Temple and Schur bounds for Fe₃ as a triangle

All 3 sites are Fe³⁺ (s = 5/2). H = Σ J Sᵢ·Sⱼ over 3 bonds (model values, cm⁻¹):
J = 55 on 1–3
J = 50 on 1–2
J = 10 on 2–3
Bound E(S), the lowest energy of total spin S, and find the ground state's spin.

Bounds are rounded outwards (lower ones down, upper ones up), and the squared elements w and the terms of Schur's sum are rounded up. Errors and differences come from the printed numbers.

With S(…) summing spins, H is H₀ = 10 S₂·S₃ + 50 S₁·S(2,3) plus V = 5 S₁·S₃. If S(2,3) has spin a, H₀ has Kambe's levels ε = −20 a(a+1) + 25 S(S+1) − 306.25. Also 5 S₁·S₃ ≥ −5×(5/2)×(5/2 + 1) = −43.75.

By Weyl, a sector's nth level is at least its nth ε − 43.75; ρ is this bound for n = 2. Its first Kambe state has ⟨H⟩ = η ≥ E, where each bond of V adds J × projection factors × the dot product of the groups it joins. V's squared elements w to other states follow from 6j symbols, and only nonzero ones are listed. Temple gives E ≥ η − Σw/(ρ − η) if η < ρ. The Schur complement gives E ≥ L if L < ρ and Σ w/(ε − 43.75 − L) ≤ η − L.

S = 5/2, 6 multiplets: a = 5 at ε = −687.5, 4 at −487.5, 3 at −327.5, 2 at −207.5, …
  η = −687.5 + 5×(1/2)×(−15) = −725, and ρ = −531.25.
  To a = 4 at −487.5: w = 5²×275/144 < 47.75
  Temple: E ≥ −725 − 47.75/193.75 ≥ −725.247.
  Schur: L = −725.247 works, as 47.75/193.997 ≤ 0.2462 ≤ 0.247.

S = 3/2, 4 multiplets: a = 4 at ε = −612.5, 3 at −452.5, 2 at −332.5, 1 at −252.5.
  η = −612.5 + 5×(1/2)×(−25/2) = −643.75, and ρ = −496.25.
  To a = 3 at −452.5: w = 5²×75/28 < 66.97
  Temple: E ≥ −643.75 − 66.97/147.5 ≥ −644.205.
  Schur: L = −644.203 works, as 66.97/147.953 ≤ 0.4527 ≤ 0.453.

Diagonalization certifies −725.224875 ≤ E(5/2) ≤ −725.224874. Errors from that upper end, relative to η − E ≈ −725 + 725.224874 = 0.224874, with Schur and Ritz keeping the lowest Kambe states exactly:
  Weyl: ≥ −731.25 (2679%)
  Temple: ≥ −725.247 (9.8%)
  1 state: ≥ −725.247 (9.8%), ≤ −725 (100%)
  2 states: ≥ −725.224910 (0.016%), ≤ −725.22443 (0.20%)
  3 states: ≥ −725.224875 (<0.01%), ≤ −725.224874 (<0.01%)
Second-order perturbation theory, −725 − 47.75/200 ≈ −725.239, is too low by 6.3% of η − E.

For other spins Weyl gives E(1/2) ≥ −571.25 from a = 3, E(7/2) ≥ −556.25 from a = 5, E(9/2) ≥ −331.25 from a = 5, and no less for the rest. So S = 5/2 is lowest, by between −644.203 + 725.224874 = 81.021874 and −643.75 + 725.224875 = 81.474875 cm⁻¹.